Choosing operators to bound the splitting between two spin states: two C–H σ bonds and one lone pair of trimethylamine with its C4–H13 bond stretched to 1.90 Å

Trimethylamine (C₃H₉N, SMILES CN(C)C, with its heavy atoms numbered from the left), with its C4–H13 bond stretched from 1.10 to 1.90 Å. Bond lengths in Å: C4–H12 1.09. We keep 6 electrons in 5 atom-centred combinations of RHF/cc-pVDZ orbitals, and freeze the other 28. They are 1 = sp(C4→H12), 2 = s(H12), 3 = sp(C4→H13), 4 = s(H13), 5 = sp(N).

Let a_p and b_p remove an up and a down electron from orbital p, and E_pq = a_p†a_q + b_p†b_q. Then H = Σ h_pq E_pq + ½ Σ (pq|rs) (E_pq E_rs − δ_qr E_ps) is defined by these rounded integrals, with h_pq = h_qp and (pq|rs) = (qp|rs) = (rs|pq). Any others are set to zero. That can drop small repulsion integrals, apart from their mean field, which we add to h. With that and the rounding, this H is only a model of the active space. Energies are in millihartree.
h11 = −2389, h22 = −1912, h33 = −2234, h44 = −1608, h55 = −2166, h12 = −426, h13 = −63, h14 = −18, h15 = −15, h23 = 12, h24 = −13, h25 = 2, h34 = −73, h35 = 103, h45 = −6
(11|11) = 820, (11|22) = 505, (11|33) = 599, (11|44) = 264, (11|55) = 301, (22|22) = 805, (22|33) = 364, (22|44) = 205, (22|55) = 238, (33|33) = 645, (33|44) = 322, (33|55) = 295, (44|44) = 631, (44|55) = 177, (55|55) = 742
(12|12) = 16, (13|13) = 60, (14|14) = 2, (23|23) = 7, (34|34) = 9, (35|35) = 3
(11|12) = 8, (11|13) = 9, (11|15) = −9, (11|24) = −4, (11|25) = −3, (11|34) = −28, (11|35) = 7, (11|45) = −4, (22|12) = 28, (22|14) = 3, (22|15) = −5, (22|23) = −27, (22|24) = −11, (22|25) = −7, (22|34) = −10, (33|12) = −14, (33|13) = 23, (33|23) = 15, (33|25) = −2, (33|34) = −15, (33|35) = 9, (33|45) = −5, (44|12) = −2, (44|13) = 21, (44|14) = −3, (44|23) = 10, (44|24) = 2, (44|34) = −4, (44|35) = 6, (44|45) = −15, (55|12) = −2, (55|13) = −18, (55|14) = 4, (55|15) = −2, (55|25) = 5, (55|34) = −10, (55|35) = −3, (55|45) = −4
(12|23) = −4, (13|14) = −6, (13|15) = 2, (13|34) = 4, (13|35) = 4

Let E₁ be the lowest energy of this finite-basis H for 6 electrons with total spin 0 (sector 1), and E₂ that for 6 electrons with total spin 1 (sector 2), in the same orbitals. To bound E₂ − E₁ we need both energies from both sides. ⟨H⟩ is linear in the moments γ_pq = ⟨E_pq⟩ and Γ(pq|rs) = ⟨E_pq E_rs⟩ − δ_qr γ_ps, the spin-free one- and two-electron reduced density matrices (RDMs). As H is real, we can take the state to be real, with γ_pq = γ_qp and Γ(pq|rs) = Γ(rs|pq) = Γ(qp|sr). Minimizing ⟨H⟩ over all values of the moments that meet a chosen set of necessary conditions is a semidefinite program, and gives a lower bound (the variational 2-RDM method, or bootstrap).

Our operators are the excitations E_pq, the triplet excitations M_pq = √6 b_p†a_q, the singlet pairs S_pq = b_q a_p + b_p a_q, the triplet pairs T_pq = √6 a_q a_p, the hole pairs S† and T†, and c_p = √2 a_p and c†. The square roots only clear fractions. Averaging a state over all directions of its spin leaves γ and Γ unchanged, so we always do so, for trial states too. Then γ and Γ determine the averages of our operators' products. Normal ordering gives
⟨E_pq†E_rs⟩ = δ_pr γ_qs + Γ(qp|rs)
⟨S_pq†S_rs⟩ = Γ(pr|qs) + Γ(ps|qr)
For holes, add 2δ_pq w_rs + 2δ_rs w_pq − δ_ps w_rq − δ_rq w_ps to each Γ(pq|rs), where w = δ − γ.

The N-representability conditions that we impose are:
- Sum rules, two for the number of electrons and one for the total spin: in sector 1, Σ γ_pp = 6, Σ_r Γ(pq|rr) = 5γ_pq and Σ_r Γ(pr|rq) = −γ_pq, and in sector 2, Σ γ_pp = 6, Σ_r Γ(pq|rr) = 5γ_pq and Σ Γ(pq|qp) = −10.
- Box bounds: 0 ≤ γ_pp ≤ 2, 0 ≤ Γ(pp|qq) ≤ 4, and any other γ is within ±1 and Γ within ±2.
- ⟨A†A⟩ ≥ 0 for each single operator A above.
- The square O†O has ⟨O†O⟩ ≥ 0 for every real combination O of the operators in a chosen basis, so that their moment matrix ⟨A†B⟩ is positive semidefinite. It has a block for each type of operator, and the constant 1 counts as type E. Complete blocks give the P (S, T), Q (S†, T†) and G (E, M) conditions.

This H is small enough to diagonalize, so we do that first. To make a trial state for each sector, we take the main kets of its exact lowest state, and optimize and round their amplitudes. Each trial state, which we don't normalize, gives an upper bound. In its kets, pq creates the singlet pair a_p†b_q† + a_q†b_p†, pp creates a_p†b_p†, and a lone p creates a_p†.
ψ₁ = 100|12 34 55⟩ + 93|11 34 55⟩ + 74|11 44 55⟩ + 72|22 34 55⟩ + 70|12 44 55⟩ + 50|12 33 55⟩ + 45|22 44 55⟩ + 44|11 33 55⟩ + 39|22 33 55⟩ + 31|12 33 45⟩ + 27|11 33 45⟩ − 27|11 35 44⟩ − 27|12 35 44⟩ + 25|22 33 45⟩ − 19|22 35 44⟩ − 9|11 24 55⟩ + 6|12 33 44⟩ + 5|11 33 44⟩ + 5|14 22 55⟩ + 4|13 24 55⟩ + 4|22 33 44⟩ − 4|33 44 55⟩ − 3|11 23 55⟩ + 3|11 24 35⟩ − 3|24 33 55⟩ − 2|14 22 35⟩
Its energy is U₁ ≈ −8406.368, and its correlation energy, counted from the determinant of its most occupied natural orbitals, is 52. The orbitals hold 1.11, 0.89, 0.98, 1.14 and 1.89 electrons, each rounded separately.

ψ₂ = 100|12 55 3 4⟩ + 90|11 55 3 4⟩ + 74|22 55 3 4⟩ − 31|12 33 4 5⟩ − 26|11 33 4 5⟩ − 26|22 33 4 5⟩ − 13|11 55 2 4⟩ − 10|33 55 2 4⟩ + 9|22 55 1 4⟩ − 7|33 55 1 4⟩ + 7|44 55 1 3⟩ + 7|44 55 2 3⟩ + 4|11 35 2 4⟩ + 4|13 55 2 4⟩ − 3|11 55 2 3⟩ − 3|22 35 1 4⟩ + 3|22 55 1 3⟩ + 2|33 44 1 5⟩ + 2|33 44 2 5⟩ + |12 44 3 5⟩
Its energy is U₂ ≈ −8249.657, and its correlation energy, counted from the determinant of its most occupied natural orbitals, is 14.8. The orbitals hold 1.07, 0.93, 1.09, 1.00 and 1.91 electrons. We also solve each sector with complete blocks beforehand, and use those bounds and the exact energies to decide when to stop.

Each sector's gap is its U minus its lower bound, a gain is a rise of that bound, and the window on E₂ − E₁ is the sum of the two gaps. We use one basis for both sectors. We start from 45 operators, and add 13 by a quick search in sector 1 that, after each solve, takes the candidate with the highest estimated gain per operator. That gives this basis:
Complete blocks: M, T, T†
Block E: 1, E12, E21, E22, E33, E43
Block S: S11, S12, S22
Block S†: S11†, S12†, S33†, S44†
The bounds are then −8417.34 and −8483.5.

At each step we look for single operators or groups of up to three that would rule out either sector's minimizer, and shortlist them by cheap estimates that use the trial states. We try each candidate by solving both sectors again, and keep the one that narrows the window most per operator. Those that we show or work through are picked afterwards: the winner, the best for each sector alone, and a sample that favours the better ones. We give each with the lowest eigenvalue that its block would have at each sector's minimizer. It can gain only where that is negative. Choices are made before rounding, and ties or very near ties are broken arbitrarily. Gains, losses and computed bounds follow from the rounded gaps, so a very small gain or loss shows as zero. Moments, matrix entries, weights and other diagnostics are each rounded from unrounded values, so they can disagree in the last digits, or show as zero when small. Numbers are computed in floating point unless they are called proved. Proved bounds are rounded outwards, and their differences come from the printed numbers. By the minimizer we mean the optimal moments, taken near their analytic centre if they aren't unique.

The dual solution is a certificate: it writes ⟨H⟩ as the bound plus nonnegative terms, such as weighted squares. A term's slack is its value in ψ, so the slacks add up to the gap and show where the bound, or ψ, falls short. In a tight certificate, an operator's square can therefore have a large weight only if the operator nearly annihilates ψ. A certificate's split into squares isn't unique, so squares that we quote in different places can come from different splits.

Step 1. The gaps are 10.97 and 233.8. We try 26 candidates, and show 10.
The minimizer in sector 2 has Γ(11|11) = 0.472 (0.490 in ψ₂), Γ(11|22) = 0.586 (0.594 in ψ₂), Γ(22|22) = 0.326 (0.342 in ψ₂), γ11 = 1.077 and γ22 = 0.934. For O = E11 + E22 − 2,
⟨O†O⟩ = [γ11 + Γ(11|11)] + [γ22 + Γ(22|22)] + 4 + 2Γ(11|22) − 4γ11 − 4γ22 = 1.549 + 1.260 + 4.000 + 1.172 − 4.308 − 3.736 = −0.063, against 0.016 in ψ₂.
add | eigenvalue in sector 1 | in sector 2 | gain in sector 1 | in sector 2
E11 | −0.0025 | −0.043 | 0.38 | 17.7
E11, E34, E44 | −0.046 | −0.50 | 2.79 | 92.4
E34, E35 | −0.017 | −0.36 | 1.09 | 12.2
E34, E44 | −0.018 | −0.38 | 0.96 | 67.2
S23 | −0.0043 | −0.032 | 0.24 | 1.7
S33 | −0.016 | −0.13 | 0.72 | 3.0
S13† | −0.017 | −0.18 | 1.09 | 1.2
S14† | −0.0082 | −0.083 | 0.52 | 1.2
S23† | −0.014 | −0.053 | 1.04 | 1.6
S34† | −0.046 | −0.60 | 1.83 | 26.3
We keep E34 and E44. The new certificate in sector 2 has E44 in the square of E44 + 0.37 E34 − 0.31 E43 − 1.08 + …, with weight 257.

Step 2. The gaps are 10.01 and 166.6. We try 22 candidates, and show 8.
Sector 2. Terms with most slack, taking at most one from each block: the square of M11 − 0.83 M33 + 0.66 M22 − 0.66 M35 + … with weight 21 has 94.
The minimizer in sector 2 has Γ(35|44) = −0.77 (−0.29 in ψ₂; coefficient 12 in ⟨H⟩, counting every term with this moment), γ33 = 1.09, γ44 = 1.19, Γ(35|53) = −1.09 and Γ(44|44) = 0.41. For O = E53 + 0.4 E44,
⟨O†O⟩ = [γ33 + Γ(35|53)] + 0.16[γ44 + Γ(44|44)] + 0.8Γ(35|44) = 0.00 + 0.26 − 0.62 = −0.36, against 0.023 in ψ₂.
add | eigenvalue 1 | eigenvalue 2 | gain 1 | gain 2
E11 | −0.016 | −0.20 | 1.83 | 25.2
E53 | −0.0021 | −0.40 | 0.05 | 31.4
E55 | −0.0040 | −0.10 | 1.83 | 25.2
S13, S33, S34 | −0.037 | −0.25 | 1.46 | 3.3
S24 | −0.0076 | −0.019 | 0.43 | 0.5
S34, S44, S45 | −0.030 | −0.30 | 0.36 | 3.5
S13† | −0.016 | −0.29 | 1.00 | 2.9
S25† | −0.013 | −0.095 | 0.70 | 1.0
We keep E53, which moves an electron from sp(C4→H13) to sp(N). To see why E53 and the constant go together, note that E53|12 33 4 5⟩ = |12 55 3 4⟩. These kets have amplitudes −31 and 100 in ψ₂, so they cancel in E53 + 0.31. Its square averages to 0.010 in ψ₂, against 0.092 for E53 alone. The new certificate in sector 2 has E53 in the square of E53 − 0.37 E33 − 0.12 E22 + 0.72 + …, with weight 133, and its cross terms with E53 supply 190 of the coefficient 206 of γ35 in ⟨H⟩.

Step 3. The gaps are 9.96 and 135.2. We try 25 candidates, and show 7.
Sector 2. Slack in each block or other part of the certificate, leaving out any that rounds to zero: E 24, M 100, S 1, S† 2, T† 8.
The minimizer in sector 2 has γ34 = 0.58 (0.01 in ψ₂; coefficient −146 in ⟨H⟩). For A = S44†, B = S33† and C = S34†,
⟨A†A⟩ = 4 − 4γ44 + 2Γ(44|44) = 0.12
⟨A†B⟩ = 2Γ(34|34) = −0.17, ⟨B†B⟩ = 4 − 4γ33 + 2Γ(33|33) = 0.30
⟨A†C⟩ = −2γ34 + 2Γ(34|44) = −0.44, ⟨B†C⟩ = −2γ34 + 2Γ(33|34) = −0.54, ⟨C†C⟩ = 2 − γ33 − γ44 + Γ(33|44) + Γ(34|43) = 0.56
So O = A + 0.9B + 0.9C has ⟨O†O⟩ = −1.2, against 0.02 in ψ₂.
add | eigenvalue 1 | eigenvalue 2 | gain 1 | gain 2
E11, E13, E45 | −0.026 | −0.27 | 2.82 | 24.6
E13, E14, E24 | −0.0042 | −0.34 | 0.22 | 10.1
E31 | −0.0012 | −0.13 | 0.21 | 3.8
E45 | −0.0093 | −0.20 | 2.28 | 10.4
S33, S34, S35 | −0.059 | −0.29 | 1.04 | 4.3
S15† | −0.013 | −0.079 | 0.61 | 0.5
S34† | −0.047 | −0.46 | 1.71 | 20.2
We keep S34†, which puts a singlet pair into sp(C4→H13) and s(H13). The new certificate in sector 2 has S34† in the square of S44† + 0.64 S34† + 0.31 S33† − 0.014 S11† + …, with weight 51, and its cross terms with S34† supply −1.8 of the coefficient −12 of Γ(13|14) in ⟨H⟩.

Step 4. The gaps are 8.25 and 115.0. We try 27 candidates, and show 9.
Sector 2. Terms with most slack: the square of M11 + 0.87 M22 − 0.45 M33 − 0.33 M44 + … with weight 47 has 60.
The minimizer in sector 2 has γ34 = 0.54 (0.01 in ψ₂; coefficient −146 in ⟨H⟩) and Γ(34|44) = 0.38 (0.00 in ψ₂; coefficient −8 in ⟨H⟩). For A = E44, B = E11, C = E43 and D = E22,
⟨A†A⟩ = γ44 + Γ(44|44) = 1.42
⟨A†B⟩ = Γ(11|44) = 1.37, ⟨B†B⟩ = γ11 + Γ(11|11) = 1.50
⟨A†C⟩ = γ34 + Γ(34|44) = 0.91, ⟨B†C⟩ = Γ(11|34) = 0.41, ⟨C†C⟩ = γ33 + Γ(34|43) = 0.92
⟨A†D⟩ = Γ(22|44) = 1.02, ⟨B†D⟩ = Γ(11|22) = 0.52, ⟨C†D⟩ = Γ(22|34) = 0.49, ⟨D†D⟩ = γ22 + Γ(22|22) = 1.24
So O = A − 0.6B − 0.5C − 0.3D has ⟨O†O⟩ = −0.28, against 0.071 in ψ₂.
add | eigenvalue 1 | eigenvalue 2 | gain 1 | gain 2
E11 | −0.010 | −0.23 | 1.05 | 17.4
E13, E14, E15 | −0.00084 | −0.42 | 0.17 | 9.5
E31 | −0.00031 | −0.081 | 0.05 | 2.1
E45 | −0.0049 | −0.20 | 1.19 | 9.8
E55 | −0.0025 | −0.12 | 1.05 | 17.4
S23 | −0.0042 | −0.051 | 0.25 | 1.6
S33, S34 | −0.031 | −0.20 | 1.17 | 2.5
S22† | −0.021 | −0.13 | 0.37 | 7.9
S25† | −0.0066 | −0.087 | 0.31 | 1.3
We keep E11, which counts the electrons in sp(C4→H12). The sum E11 + E22 counts the electrons in sp(C4→H12) and s(H12) together, and that number fluctuates much less than its parts: its variance is 0.016 in ψ₂, against 0.41 for E11 alone. The new certificate in sector 2 has E11 in the square of E11 + 0.88 E22 − 0.53 E44 − 1.43 + …, with weight 63.

Step 5. The gaps are 7.20 and 97.6. We try 28 candidates, and show 9.
Sector 1. Slack by part: single operators 0.4, E 1.1, M 4.3, S† 0.6, T† 0.8.
Sector 1. Terms with most slack: the square of M12 + 0.93 M13 + 0.82 M41 + 0.78 M23 + … with weight 8.1 has 1.4; the square of E22 + 0.6 E11 − 0.3 E44 − 1.56 + … with weight 220 has 0.6.
Sector 2. Slack by part: E 10, M 79, S 1, S† 3, T† 5.
Sector 2. The off-diagonal moments that lower the minimizer's energy most, relative to ψ₂, are γ34 = 0.51 (0.01 in ψ₂; coefficient −146 in ⟨H⟩), Γ(11|34) = 0.50 (0.01 in ψ₂; coefficient −56 in ⟨H⟩) and Γ(13|31) = −0.94 (−0.61 in ψ₂; coefficient 60 in ⟨H⟩).
The minimizer in sector 2 has Γ(34|45) = 0.47 (0.00 in ψ₂; coefficient 0 in ⟨H⟩) and γ44 = 1.11 (1.00 in ψ₂). For A = S45† and B = S34†,
⟨A†A⟩ = 2 − γ44 − γ55 + Γ(44|55) + Γ(45|54) = 0
⟨A†B⟩ = −γ35 + Γ(34|45) + Γ(35|44) = 0.36, ⟨B†B⟩ = 2 − γ33 − γ44 + Γ(33|44) + Γ(34|43) = 0.65
So O = A − 0.4B has ⟨O†O⟩ = −0.18, against less than 0.001 in ψ₂.
add | eigenvalue 1 | eigenvalue 2 | gain 1 | gain 2
E13 | −0.00053 | −0.087 | 0.17 | 2.6
E13, E23 | −0.00061 | −0.27 | 0.26 | 11.7
E52 | −0.00013 | −0.057 | 0.01 | 0.9
E54 | −0.0012 | −0.22 | 0.02 | 6.9
S33 | −0.011 | −0.11 | 0.39 | 1.9
S22† | −0.023 | −0.13 | 0.26 | 2.6
S35† | −0.0067 | −0.12 | 0.18 | 0.5
S45† | −0.0030 | −0.24 | 0.06 | 7.7
S55† | −0.020 | −0.11 | 0.67 | 1.4
We keep S45†, which puts a singlet pair into s(H13) and sp(N). Since S45† puts an electron into the nearly full sp(N), it nearly annihilates ψ₂, and its square averages to only 0.0007 there. The new certificate in sector 2 has S45† in the square of S45† + 0.16 S33† − 0.14 S34† + …, with weight 111, and its cross terms with S45† supply 32 of the coefficient 206 of γ35 in ⟨H⟩.

Step 6. The gaps are 7.14 and 89.9. We try 27 candidates, and show 9.
The minimizer in sector 1 has Γ(13|13) = −0.05 (0.00 in ψ₁; coefficient 60 in ⟨H⟩). For A = S35†, B = S11†, C = S12† and D = S33†,
⟨A†A⟩ = 2 − γ33 − γ55 + Γ(33|55) + Γ(35|53) = 0.112
⟨A†B⟩ = 2Γ(13|15) = −0.0132, ⟨B†B⟩ = 4 − 4γ11 + 2Γ(11|11) = 0.603
⟨A†C⟩ = Γ(13|25) + Γ(15|23) = −0.0166, ⟨B†C⟩ = −2γ12 + 2Γ(11|12) = −0.832, ⟨C†C⟩ = 2 − γ11 − γ22 + Γ(11|22) + Γ(12|21) = 1.169
⟨A†D⟩ = −2γ35 + 2Γ(33|35) = 0.270, ⟨B†D⟩ = 2Γ(13|13) = −0.092, ⟨C†D⟩ = 2Γ(13|23) = 0.014, ⟨D†D⟩ = 4 − 4γ33 + 2Γ(33|33) = 0.655
So O = A − 0.9B − 0.6C − 0.5D has ⟨O†O⟩ = −0.014, against 0.012 in ψ₁.
add | eigenvalue 1 | eigenvalue 2 | gain 1 | gain 2
E13, E23 | −0.00064 | −0.30 | 0.25 | 14.6
E31, E32, E42 | −0.010 | −0.24 | 0.43 | 9.4
E51 | −0.00065 | −0.047 | 0.11 | 1.0
S33, S34 | −0.028 | −0.20 | 0.72 | 1.8
S15† | −0.0045 | −0.029 | 0.19 | 0.4
S22† | −0.024 | −0.20 | 0.29 | 3.7
S25† | −0.0079 | −0.094 | 0.32 | 2.0
S35† | −0.0073 | −0.065 | 0.27 | 0.5
S55† | −0.017 | −0.084 | 0.63 | 1.3
We keep E13 and E23. The operator E23 + 1.1 E13 puts an electron into the bonding combination of s(H12) and sp(C4→H12), φ2 + 1.1φ1 (where φ_p is orbital p), which already holds 1.98 electrons. So its square averages to only 0.031 in ψ₂, against 0.61 for E23 alone. The new certificate in sector 2 has E23 in the square of E13 + 0.63 E23 + 0.55 E33 − 0.67 + …, with weight 39, and its cross terms with E23 supply 27 of the coefficient 30 of Γ(23|33) in ⟨H⟩.

Step 7. The gaps are 6.89 and 75.3. We try 27 candidates, and show 9.
Sector 2. Terms with most slack: the square of M11 + 0.85 M22 − 0.35 M33 − 0.33 M55 + … with weight 56 has 45.
The minimizer in sector 2 has Γ(13|32) = −0.39 (−0.53 in ψ₂; coefficient 0 in ⟨H⟩), Γ(13|31) = −0.82 (−0.61 in ψ₂; coefficient 60 in ⟨H⟩), γ11 = 1.04, γ12 = 0.90, γ22 = 0.92 and Γ(23|32) = −0.51. For O = E31 − 0.8 E32,
⟨O†O⟩ = [γ11 + Γ(13|31)] + 0.64[γ22 + Γ(23|32)] − 1.6[γ12 + Γ(13|32)] = 0.22 + 0.26 − 0.82 = −0.34, against 0.044 in ψ₂.
add | eigenvalue 1 | eigenvalue 2 | gain 1 | gain 2
E14 | −0.00022 | −0.13 | 0.03 | 3.6
E24, E31, E32 | −0.0078 | −0.32 | 0.48 | 21.3
E31, E32 | −0.0054 | −0.31 | 0.29 | 19.6
E45 | −0.0022 | −0.092 | 0.33 | 6.9
E54 | −0.0015 | −0.16 | 0.04 | 3.0
S33, S34 | −0.027 | −0.23 | 0.66 | 3.3
S14† | −0.0042 | −0.058 | 0.16 | 0.3
S14†, S24† | −0.0068 | −0.44 | 0.26 | 12.8
S55† | −0.017 | −0.10 | 0.58 | 1.7
We keep E31 and E32. The operator E31 − 1.1 E32 takes an electron from the antibonding combination of sp(C4→H12) and s(H12), φ1 − 1.1φ2, which holds only 0.03 electrons. So its square averages to only 0.036 in ψ₂, against 0.46 for E31 alone. The new certificate in sector 2 has E31 in the square of E31 − 0.84 E32 + 0.23 E13 − 1.43 + …, with weight 63, and its cross terms with E31 supply 29 of the coefficient 60 of Γ(13|13) in ⟨H⟩.

Step 8. The gaps are 6.60 and 55.7. We try 27 candidates, and show 11.
The minimizer in sector 1 has γ35 = −0.347 (−0.339 in ψ₁; coefficient 206 in ⟨H⟩) and γ34 = 0.831 (0.836 in ψ₁; coefficient −146 in ⟨H⟩). For A = S35†, B = S45† and C = S33†,
⟨A†A⟩ = 2 − γ33 − γ55 + Γ(33|55) + Γ(35|53) = 0.1119
⟨A†B⟩ = −γ34 + Γ(34|55) + Γ(35|54) = −0.1155, ⟨B†B⟩ = 2 − γ44 − γ55 + Γ(44|55) + Γ(45|54) = 0.130
⟨A†C⟩ = −2γ35 + 2Γ(33|35) = 0.2716, ⟨B†C⟩ = 2Γ(34|35) = −0.2908, ⟨C†C⟩ = 4 − 4γ33 + 2Γ(33|33) = 0.659
So O = A − 0.9B − 0.8C has ⟨O†O⟩ = −0.0065, against 0.0055 in ψ₁.
add | eigenvalue 1 | eigenvalue 2 | gain 1 | gain 2
E14 | −0.0032 | −0.15 | 0.22 | 3.7
E14, E24 | −0.0056 | −0.53 | 0.39 | 17.4
E51 | −0.0024 | −0.073 | 0.14 | 1.0
S33 | −0.010 | −0.020 | 0.27 | 0.7
S33, S34, S35 | −0.057 | −0.089 | 0.73 | 0.9
S13† | −0.0063 | −0.16 | 0.38 | 2.1
S13†, S23† | −0.0067 | −0.43 | 0.39 | 3.5
S14†, S24† | −0.0060 | −0.51 | 0.21 | 14.5
S22† | −0.017 | −0.13 | 0.27 | 10.0
S35† | −0.0075 | −0.012 | 0.26 | 0.3
S55† | −0.018 | −0.13 | 0.57 | 1.9
We keep S22†, which puts a singlet pair into s(H12). The operator S22† + 1.1 S12† puts an electron into the bonding combination of s(H12) and sp(C4→H12), φ2 + 1.1φ1, which already holds 1.98 electrons. So its square averages to only 0.047 in ψ₂, against 1.0 for S22† alone. The new certificate in sector 2 has S22† in the square of S12† + 0.63 S22† + 0.6 S11† + 0.15 S33† + …, with weight 75, and its cross terms with S22† supply −188 of the coefficient −852 of γ12 in ⟨H⟩.

Step 9. The gaps are 6.33 and 45.7. We try 27 candidates, and show 8.
The minimizer in sector 2 has Γ(14|41) = −0.82 (−0.55 in ψ₂; coefficient 2 in ⟨H⟩) and Γ(24|42) = −0.70 (−0.46 in ψ₂; coefficient 0 in ⟨H⟩). For A = S14†, B = S24† and C = S23†,
⟨A†A⟩ = 2 − γ11 − γ44 + Γ(11|44) + Γ(14|41) = 0.19
⟨A†B⟩ = −γ12 + Γ(12|44) + Γ(14|42) = −0.48, ⟨B†B⟩ = 2 − γ22 − γ44 + Γ(22|44) + Γ(24|42) = 0.27
⟨A†C⟩ = Γ(12|43) + Γ(13|42) = 0.20, ⟨B†C⟩ = −γ34 + Γ(22|34) + Γ(23|42) = −0.27, ⟨C†C⟩ = 2 − γ22 − γ33 + Γ(22|33) + Γ(23|32) = 0.55
So O = A + B + 0.1C has ⟨O†O⟩ = −0.51, against 0.026 in ψ₂.
add | eigenvalue 1 | eigenvalue 2 | gain 1 | gain 2
E14 | −0.0033 | −0.19 | 0.28 | 3.1
E14, E15 | −0.0083 | −0.22 | 0.89 | 5.3
E24, E25 | −0.014 | −0.083 | 1.04 | 2.8
E45 | −0.0023 | −0.064 | 0.34 | 7.2
E51 | −0.0023 | −0.073 | 0.13 | 1.2
S14†, S23†, S24† | −0.0084 | −0.43 | 0.34 | 8.6
S25† | −0.0076 | −0.14 | 0.26 | 1.2
S55† | −0.018 | −0.11 | 0.54 | 1.9
We keep E45, which moves an electron from sp(N) to s(H13). Note that E43|12 33 4 5⟩ = E45|12 55 3 4⟩. These kets have amplitudes −31 and 100 in ψ₂, so they cancel in E43 + 0.31 E45. Its square averages to 0.0060 in ψ₂, against 0.095 for E43 alone. The new certificate in sector 2 has E45 in the square of E44 − 0.44 E43 − 0.44 E22 − 0.14 E45 + …, with weight 186.

Step 10. The gaps are 5.99 and 38.5. We try 26 candidates, and show 9.
Sector 2. Terms with most slack: the square of M11 + 0.99 M22 − 0.45 M55 − 0.4 M44 + … with weight 48 has 25.
The minimizer in sector 2 has Γ(24|42) = −0.69 (−0.46 in ψ₂; coefficient 0 in ⟨H⟩), Γ(14|41) = −0.82 (−0.55 in ψ₂; coefficient 2 in ⟨H⟩), Γ(11|44) = 1.13, Γ(12|44) = 0.96, Γ(14|42) = −0.54 and Γ(22|44) = 0.95. For O = S24 − 0.9 S14,
⟨O†O⟩ = [Γ(22|44) + Γ(24|42)] + 0.81[Γ(11|44) + Γ(14|41)] − 1.8[Γ(12|44) + Γ(14|42)] = 0.26 + 0.25 − 0.76 = −0.25, against 0.016 in ψ₂.
add | eigenvalue 1 | eigenvalue 2 | gain 1 | gain 2
E14, E24 | −0.0041 | −0.35 | 0.45 | 10.6
E15, E24 | −0.013 | −0.11 | 0.90 | 3.9
E24 | −0.0032 | −0.10 | 0.24 | 2.4
E42 | −0.010 | −0.11 | 0.43 | 0.9
E51 | −0.0027 | −0.075 | 0.14 | 0.8
S14, S24 | −0.0016 | −0.18 | 0.02 | 3.9
S33, S34 | −0.024 | −0.044 | 0.57 | 0.7
S14†, S24† | −0.0046 | −0.36 | 0.14 | 8.7
S55† | −0.016 | −0.078 | 0.57 | 0.8
We keep E14 and E24. The operator E24 + 1.1 E14 puts an electron into the bonding combination of s(H12) and sp(C4→H12), φ2 + 1.1φ1, which already holds 1.98 electrons. So its square averages to only 0.025 in ψ₂, against 0.54 for E24 alone. The new certificate in sector 2 has E24 in the square of E14 + 0.84 E24 − 0.23 E22 + 0.35 + …, with weight 33, and its cross terms with E24 supply −12 of the coefficient −22 of Γ(22|24) in ⟨H⟩.

Step 11. The gaps are 5.54 and 27.90. We try 22 candidates, and show 8.
The minimizer in sector 2 has Γ(14|42) = −0.35 (−0.48 in ψ₂; coefficient 0 in ⟨H⟩), Γ(14|41) = −0.73 (−0.55 in ψ₂; coefficient 2 in ⟨H⟩), Γ(24|42) = −0.64 (−0.46 in ψ₂; coefficient 0 in ⟨H⟩), γ11 = 1.08, γ12 = 0.93 and γ22 = 0.93. For O = E41 − E42,
⟨O†O⟩ = [γ11 + Γ(14|41)] + [γ22 + Γ(24|42)] − 2[γ12 + Γ(14|42)] = 0.35 + 0.29 − 1.16 = −0.52, against 0.019 in ψ₂.
add | eigenvalue 1 | eigenvalue 2 | gain 1 | gain 2
E15 | −0.010 | −0.020 | 0.55 | 1.50
E35 | −0.0013 | −0.026 | 0.24 | 1.52
E41, E42 | −0.010 | −0.31 | 0.54 | 15.66
E51 | −0.0022 | −0.092 | 0.08 | 1.23
S14, S24 | −0.0023 | −0.26 | 0.03 | 13.00
S15 | 0.0004 | −0.023 | 0.00 | 0.47
S33 | −0.0090 | −0.024 | 0.20 | 0.58
S55† | −0.017 | −0.12 | 0.56 | 1.43
We keep E41 and E42. The operator E41 − 1.1 E42 takes an electron from the antibonding combination of sp(C4→H12) and s(H12), φ1 − 1.1φ2, which holds only 0.03 electrons. So its square averages to only 0.020 in ψ₂, against 0.52 for E41 alone. The new certificate in sector 2 has E41 in the square of E42 − 0.97 E41 − 0.29 E22 + 0.15 E44 + 0.18 + …, with weight 43, and its cross terms with E41 supply −28 of the coefficient −36 of γ14 in ⟨H⟩.

Step 12. The gaps are 5.00 and 12.24. We try 21 candidates, and show 9.
Sector 1. Slack by part: single operators 0.4, E 2.1, M 1.5, S† 0.5, T† 0.5.
Sector 1. Off the diagonal, the energy is lowered most by γ35 = −0.349 (−0.339 in ψ₁; coefficient 206 in ⟨H⟩), Γ(13|13) = −0.033 (−0.005 in ψ₁; coefficient 60 in ⟨H⟩), Γ(13|31) = −0.578 (−0.554 in ψ₁; coefficient 60 in ⟨H⟩) and γ13 = 0.040 (0.034 in ψ₁; coefficient −126 in ⟨H⟩).
The minimizer in sector 2 has Γ(34|54) = −0.095 (0.00 in ψ₂; coefficient 0 in ⟨H⟩), γ33 = 1.12, γ44 = 1.027, γ55 = 1.85, Γ(33|55) = 1.98, Γ(35|53) = −1.00 and Γ(44|44) = 0.07. For O = S35† + 0.9 S44†,
⟨O†O⟩ = [2 − γ33 − γ55 + Γ(33|55) + Γ(35|53)] + 0.81[4 − 4γ44 + 2Γ(44|44)] + 3.6Γ(34|54) = 0.01 + 0.03 − 0.34 = −0.30, against 0.004 in ψ₂.
add | eigenvalue 1 | eigenvalue 2 | gain 1 | gain 2
E15 | −0.0057 | −0.010 | 0.71 | 1.34
E35 | −0.0014 | −0.028 | 0.19 | 1.91
E51 | −0.0020 | −0.078 | 0.07 | 1.56
S33, S34 | −0.020 | −0.033 | 0.50 | 0.60
S33, S34, S35 | −0.047 | −0.066 | 0.66 | 0.60
S33, S34, S45 | −0.028 | −0.040 | 0.54 | 0.60
S15† | −0.0039 | −0.029 | 0.11 | 0.15
S35† | −0.0064 | −0.20 | 0.24 | 1.56
S55† | −0.016 | −0.14 | 0.55 | 1.44
We keep E35, which moves an electron from sp(N) to sp(C4→H13).

Step 13. The gaps are 4.81 and 10.33. We try 21 candidates, and show 9.
Sector 1. Terms with most slack: the square of E11 + 0.97 E31 + 0.79 E22 − 3.12 + … with weight 45 has 1.0; the square of M33 − M31 − 0.87 M12 + 0.85 M44 + … with weight 7.8 has 0.5.
Sector 2. Terms with most slack: the square of E13 + 0.88 E31 − 0.84 E32 − 0.89 + … with weight 61 has 2.9; the square of M22 + 0.72 M11 − 0.68 M55 − 0.32 M21 + … with weight 33 has 0.9.
The minimizer in sector 1 has γ33 = 0.981 (0.977 in ψ₁) and Γ(13|13) = −0.033 (−0.005 in ψ₁; coefficient 60 in ⟨H⟩). For A = S33†, B = S34†, C = S23† and D = S11†,
⟨A†A⟩ = 4 − 4γ33 + 2Γ(33|33) = 0.6584
⟨A†B⟩ = −2γ34 + 2Γ(33|34) = −0.9088, ⟨B†B⟩ = 2 − γ33 − γ44 + Γ(33|44) + Γ(34|43) = 1.2702
⟨A†C⟩ = −2γ23 + 2Γ(23|33) = 0.0489, ⟨B†C⟩ = −γ24 + Γ(23|34) + Γ(24|33) = 0.022, ⟨C†C⟩ = 2 − γ22 − γ33 + Γ(22|33) + Γ(23|32) = 0.63
⟨A†D⟩ = 2Γ(13|13) = −0.065, ⟨B†D⟩ = 2Γ(13|14) = 0.031, ⟨C†D⟩ = 2Γ(12|13) = 0.05, ⟨D†D⟩ = 4 − 4γ11 + 2Γ(11|11) = 0.61
So O = A + 0.7B − 0.1C + 0.08D has ⟨O†O⟩ = −0.0019, against 0.0088 in ψ₁.
add | eigenvalue 1 | eigenvalue 2 | gain 1 | gain 2
E15 | −0.0060 | −0.018 | 0.73 | 1.37
E25 | −0.0058 | −0.013 | 0.67 | 0.96
S15 | −0.00014 | −0.0032 | 0.01 | 0.11
S24 | −0.00082 | −0.00060 | 0.02 | 0.04
S25 | −0.000073 | −0.0017 | 0.00 | 0.06
S33, S34, S35 | −0.046 | −0.061 | 0.62 | 0.75
S13† | −0.0059 | −0.020 | 0.25 | 0.53
S23† | −0.0050 | −0.013 | 0.19 | 0.40
S25† | −0.0065 | −0.037 | 0.23 | 0.48
We keep E15, which moves an electron from sp(N) to sp(C4→H12).

With 18 operators added, the gaps are 4.08 and 8.96. We stop here to keep the program small. Complete blocks would leave 1.983 and 4.31. This is what each of the earlier choices is now worth:
operators | loss in sector 1 if removed | in sector 2
E34, E44 | 2.19 | 42.0
E53 | 0.12 | 7.28
S34† | 0.50 | 18.31
E11 | 0.80 | 11.29
S45† | 0.07 | 3.97
E13, E23 | 1.05 | 37.8
E31, E32 | 1.40 | 32.0
S22† | 0.53 | 3.54
E45 | 0.27 | 5.49
E14, E24 | 0.94 | 19.79
E41, E42 | 0.67 | 15.81
E35 | 0.21 | 1.94

The sum-of-squares certificate for the conditions that we chose, rounded to rational numbers and verified in exact arithmetic, proves E₁ ≥ −8410.46. These are some of its main squares:
weight | operator | slack
420 | E22 + 0.34 E11 + 0.3 E12 − 1.34 + … | 0.42
332 | E11 − 0.47 E12 + 0.34 E21 − 1.28 + … | 0.34
63 | S12† + 0.65 S11† + 0.57 S22† + 0.12 S33† + … | 0.22
55 | M11 + 0.46 M22 + 0.33 M21 − 0.32 M12 + … | 0.24

The sum-of-squares certificate for the conditions that we chose, rounded to rational numbers and verified in exact arithmetic, proves E₂ ≥ −8258.62. These are some of its main squares:
weight | operator | slack
347 | E11 + 0.37 E33 + 0.34 E22 − 1.9 + … | 0.6
287 | E22 + 0.42 E12 − 0.37 E21 − 1.15 + … | 0.6
57 | S12† + 0.75 S22† + 0.49 S11† + 0.15 S33† + … | 0.4
37 | M22 + 0.74 M11 − 0.66 M55 − 0.25 M21 + … | 0.6

With the trial states, we have proved −8410.46 ≤ E₁ ≤ −8406.36 and −8258.62 ≤ E₂ ≤ −8249.65, and so 147.74 ≤ E₂ − E₁ ≤ 160.81. In particular, sector 1 is the lower. This holds for this rounded H, and is not a bound for the real molecule. Our earlier diagonalization gave E₂ − E₁ ≈ 156.70.